The 6fφ level of CH⁶⁺ at R = 1.5 bohr

An electron in ℝ³ has H = −½Δ − 6/r_A − 1/r_B in atomic units, with A and B fixed 1.5 apart. In ξ = (r_A+r_B)/1.5 and η = (r_B−r_A)/1.5, 6fφ has axial angular momentum m = 3, 2 nodes in ξ and no node in η. We enclose the 6fφ eigenvalue E.

Bounds are rounded outwards (lower ones down, upper ones up). Gaps and percentages come from the printed numbers, unless stated otherwise.

At R = 0 the level is the 6f state of charge 7, at −49/72. At large R, 6fφ becomes A's n = 6 parabolic state with n₁ = 2, n₂ = 0, at −1/2. The united-atom series −49/72 + (7/648)R² estimates −0.6563, without proof.

With E = −(8/9)p², 2r_Ar_B(H−E) splits into
X = −∂(ξ²−1)∂ + 9/(ξ²−1) + p²(ξ²−1) − 10.5ξ on ξ > 1 and Y = −∂(1−η²)∂ + 9/(1−η²) + p²(1−η²) − 7.5η on |η| < 1.
Let α be X's third eigenvalue, and β Y's lowest. Both grow with p, and they cancel at the p of 6fφ. So any p and λ with α ≥ λ ≥ −β prove E ≥ −(8/9)p², and the reverse inequalities prove the reverse.

For a lower bound take p = 1 and λ = −10, and put ν = 10.5/2p = 21/4 and x = 2(ξ−1). Expand in Laguerre functions, f = x^(3/2) e^(−x/2) Σ cₖLₖ⁽³⁾(x), whose squared norms go as the binomials C(k+3,3). X is the diagonal 4(k+2) − ν(ν−1) − 10.5, plus D†D with D = x d/dx + x/2 − 17/4, minus 9/(x+4). D†D is a sum of squares that link neighbouring k. The last term is −9/4 plus more squares, since f²x/(x+4) is the minimum of (f−d)² + xd²/4 over a second series d with coefficients dₖ. Dropping the squares that reach k ≥ 5 can only lower X + 10. It leaves a diagonal tail ≥ 2.93 and this form, exact in the proof and rounded here:
−17.06c₀² − 52.25c₁² − 90.63c₂² − 101.3c₃² − 37.19c₄² + (2.75c₀ + 4c₁)² + 4(1.75c₁ + 5c₂)² + 10(0.75c₂ + 6c₃)² + 20(−0.25c₃ + 7c₄)² + 2.25(c₀ − d₀)² + 9(c₁ − d₁)² + 22.5(c₂ − d₂)² + 45(c₃ − d₃)² + 78.75(c₄ − d₄)² + 2.25(d₀ − d₁)² + 11.25(d₁ − d₂)² + 33.75(d₂ − d₃)² + 78.75(d₃ − d₄)².
Gaussian elimination, here and below on the exact form, gives the pivots 4.50 (d₀), −8.38 (c₀), 21.5 (d₁), −5.65 (c₁), 66.9 (d₂), 207 (c₂), 137 (d₃), 284 (c₃), 110 (d₄), 957 (c₄). Each negative one counts an eigenvalue under λ, and with 2 negative pivots, α ≥ −10.

On series Σ (2l+1)uₗPₗ⁽³⁾(η) of associated Legendre functions, Y − 10 has the form Σ C(l+3,6)[(2l+1)(l²+l−17.5)uₗ² + 7.5(l+4)(uₗ−uₗ₊₁)² + (l+4)(l+5)(uₗ−uₗ₊₂)²/(2l+3)]. Dropping the squares that reach l ≥ 7 leaves a tail ≥ 38.5 and this symmetric 4×4 band matrix:
l | diagonal | to l+1 | to l+2 | pivot
3 | 20.22 | −52.5 | −6.222 | 20.2
4 | 675.8 | −420 | −45.82 | 540
5 | 6166 | −1890 | – | 5812
6 | 28690 | – | – | 28047
With no negative pivot, β ≥ 10 and E ≥ −(8/9)(1)² ≥ −0.89.

For an upper bound keep every square, but set the coefficients with k ≥ 5 or l ≥ 7 to zero, which can only raise α and β. At p = 0.86, λ = −12 and ν = 525/86, X + 12 gives
−25.03c₀² − 86.37c₁² − 181.5c₂² − 294.2c₃² − 394.5c₄² + (3.605c₀ + 4c₁)² + 4(2.605c₁ + 5c₂)² + 10(1.605c₂ + 6c₃)² + 20(0.6047c₃ + 7c₄)² + 35(−0.3953c₄)² + 2.25(c₀ − d₀)² + 9(c₁ − d₁)² + 22.5(c₂ − d₂)² + 45(c₃ − d₃)² + 78.75(c₄ − d₄)² + 2.616(d₀ − d₁)² + 13.08(d₁ − d₂)² + 39.24(d₂ − d₃)² + 91.57(d₃ − d₄)² + 183.1d₄²,
with pivots 4.87 (d₀), −10.8 (c₀), 23.4 (d₁), −19.8 (c₁), 69.3 (d₂), 82.6 (c₂), 148 (d₃), 3.19 (c₃), 249 (d₄), −1827 (c₄), so α < −12. Y − 12 gives Σ C(l+3,6)[(2l+1)(l²+l−19.5)uₗ² + 7.5(l+4)(uₗ−uₗ₊₁)² + 0.7396(l+4)(l+5)(uₗ−uₗ₊₂)²/(2l+3)], which is about −7.6 at (u₃, u₄, u₅, u₆) = (8, 1, 0, 0). So β < 12 and E < −0.65.

Keeping N Laguerre and L Legendre terms, and tuning p, gives these bounds on E. The spreads are the distances between the two bounds on α, and on β, at the true p.
N | L | α spread | β spread | lower | upper | gap/(−E) | time
0 | 0 | – | – | −1.49 | none | – | 5 ms
4 | 2 | 9 | 2 | −0.914 | −0.658 | 39% | 9 ms
5 | 4 | 8 | 0.002 | −0.787 | −0.662 | 19% | 8 ms
6 | 4 | 4 | 0.002 | −0.724 | −0.662 | 9.4% | 8 ms
8 | 4 | 2×10⁻⁶ | 0.002 | −0.662884 | −0.662838 | 0.0069% | 8 ms
8 | 6 | 2×10⁻⁶ | 2×10⁻⁷ | −0.662839013 | −0.662838961 | 7.8×10⁻⁶% | 8 ms
The first row, with no squares, solves 16p + 5.25/p − 27.5625/p² = 8.25. With long cuts but one whole group of squares omitted, the bound is −1.07 without D†D (61% too low), −0.865 without 7.5(1−η) (30% too low), −0.694 without the differences of the dₖ (4.7% too low) and −0.680 without p²(1−η²) (2.6% too low). The estimate −0.6563 was 0.99% too high.

Uncertified, the eigenfunctions of X and Y for 6fφ have ⟨ξ⟩ = 4.862, ⟨ξ²⟩ = 36.11, ⟨η⟩ = 0.200 and ⟨η²⟩ = 0.140. So ⟨1/r_A⟩ = (4/3)(4.862 + 0.200)/(36.11 − 0.140) = 0.188, ⟨1/r_B⟩ = (4/3)(4.862 − 0.200)/(36.11 − 0.140) = 0.173. Their unrounded values give ⟨−½Δ⟩ = 0.636 and, by the virial theorem, dE/dR = 0.018.

Stretching CH⁶⁺ in 6fφ, cuts that reach a gap of 0.01% before rounding give:
R | p | N | L | E
0.8 | 0.46 | 13 | 4 | [−0.67438, −0.67437]
1.5 | 0.86 | 8 | 4 | [−0.66289, −0.66283]
2.5 | 1.4 | 6 | 5 | [−0.64492, −0.64489]
4 | 2.2 | 5 | 6 | [−0.62200, −0.62195]
6 | 3.3 | 5 | 7 | [−0.59975, −0.59969]
12 | 6.4 | 5 | 10 | [−0.56358, −0.56355]